Rotational levels of ¹²¹Sb¹H up to J = 20

For the ³Σ⁻ state of ¹²¹Sb¹H, with electron spin ignored, let ρ = r/(1.724 Å) > 0 be the scaled bond length and z = 1 − 1/ρ. At rotational quantum number J, in cm⁻¹,

H_J = 5.675(−d²/dρ² + J(J + 1)/ρ²) + V, V = 164200z² − 77000z³ − 204000z⁴ − 194000z⁵ + 1100000z⁶.

The constant B = 5.675 belongs to the reduced mass 0.99949 u. V was fitted to CCSD(T)/def2-TZVPP energies from 1.38 to 2.42 Å (rms error 10 cm⁻¹ about its unrounded minimum) and made to keep a single well outside that range; the rounded numbers define H_J.

Bound the lowest eigenvalue E(J) for J ≤ 20, and the rotational constant B₀ = 5.675⟨1/ρ²⟩ of the J = 0 state. All claims are about this model, not about experiment.

Bounds, including the coefficients of linear ones, the range of B₀'s percentage change and any figure marked "at least", are rounded outwards (lower ones down, upper ones up). Gaps and percentages come from the printed numbers.

By Sturm's theorem V ≥ 115500z² for all z < 1. The right side is Kratzer's potential, 115500/ρ² − 231000/ρ + 115500. Its 1/ρ² term joins the centrifugal one, leaving a Coulomb problem at any J. With g = 115500/5.675 = 20352.4229 and n = ½ + √(g + (J + ½)²),

E(J) ≥ 115500·(1 − g/n²).

At J = 0, n = 143.162794 and E ≥ 806; at J = 20, n = 144.627280 and E ≥ 3117. The curve 115000z², also under V and with its own g = 20264.3172, gives a lower bound β on the next level when n is raised by 1.

Trial functions ρ^p exp(−bρ) have rational moments. For J = 0 take p = 169.4 and b = 168, so that (338.8 − k)⟨zᵏ⁺¹⟩ = (2.8 − 2k)⟨zᵏ⟩ + k⟨zᵏ⁻¹⟩ and ⟨z⟩ = 0.00826, ⟨z²⟩ = 0.00297990, ⟨z³⟩ = 3.846×10⁻⁵, ⟨z⁴⟩ = 2.626×10⁻⁵, ⟨z⁵⟩ = 5.17×10⁻⁸ and ⟨z⁶⟩ = 3.92×10⁻⁷. The kinetic energy is 5.675·168²/337.8 = 474.160 and ⟨V⟩ = 489.300 − 2.961 − 5.356 − 0.010 + 0.431. The sum ε, rounded up below, is an upper bound, and with the variance σ² Temple's lower bound is ε − σ²/(β − ε).

J | Kratzer's bound | p | b | ε | σ² | β | Temple's bound
0 | 806 | 169.4 | 168 | 955.57 | 1020 | 2387 | 954.85
5 | 974 | 168.5 | 167 | 1123.41 | 1090 | 2551 | 1122.63
10 | 1421 | 169 | 167 | 1569.24 | 1040 | 2988 | 1568.49
15 | 2138 | 168.8 | 166 | 2288.37 | 1100 | 3691 | 2287.58
20 | 3117 | 167.8 | 164 | 3273.21 | 1220 | 4650 | 3272.31

At J = 20 the gap between the bounds, relative to the rotational energy 2318, is 6.7% with Kratzer's curve (300 ms) and 0.039% with Temple's (60 ms, given β). Mixing in the powers ρ^(p−2) to ρ^(p+2) gives [3272.98030, 3272.98109], or 3.4×10⁻⁵% (4 ms, given β, p and b), and with ρ^(p−4) to ρ^(p+4) the gap is 4.3×10⁻⁷% (6 ms). Those nine functions give 955.36874 ≤ E(0) ≤ 955.36875, 1123.20552 ≤ E(5) ≤ 1123.20553, 1569.03681 ≤ E(10) ≤ 1569.03682, 2288.15638 ≤ E(15) ≤ 2288.15640 and 3272.98097 ≤ E(20) ≤ 3272.98098.

H_J is linear in λ = J(J + 1), so E is a minimum of linear functions and concave in λ. It lies above the chord from λ = 0 to 420, and below the line given by the J = 0 trial function, whose ⟨1/ρ²⟩ is 336²/(338.8·337.8). For all 21 values of J at once,

955.36 + 5.51812λ ≤ E(J) ≤ 955.57 + 5.59811λ.

At J = 10 (λ = 110) this reads 1562.3532 ≤ E ≤ 1571.3621. The chord loses 6.7 there, against 150 for Kratzer's curve.

B₀ is the slope at λ = 0, so it lies between the slopes of the chords on either side. The operator is just as well defined for the unphysical λ = ±¼. Thirteen functions give E ≥ 953.968613 at λ = −¼, E ≤ 955.368746 at 0 and E ≥ 956.768853 at ¼, so 5.60042 ≤ B₀ ≤ 5.60054. Zero-point motion thus changes the rotational constant of ¹²¹Sb¹H by −1.315% to −1.312%. Dunham's first-order estimate, with ω = 2√(5.675·164200) and a₁ = −77000/164200 − 2, is B + 3B²(1 + a₁)/ω = 5.601488, too high by at least 0.00094.

Concavity also makes the rigid rotor E(0) + B₀λ an upper bound. Its certified excess, beside the usual centrifugal estimate (5.675²/164200)λ², is:

J | excess | estimate
5 | [0.1758, 0.1795] | 0.17652
10 | [2.378, 2.392] | 2.37325
15 | [11.313, 11.342] | 11.2975
20 | [34.564, 34.615] | 34.5985

At J = 20 the estimate is not excluded.

Gaps and ratios use the printed bounds unless stated. Intermediate decimals and uncertified values are each rounded from full precision.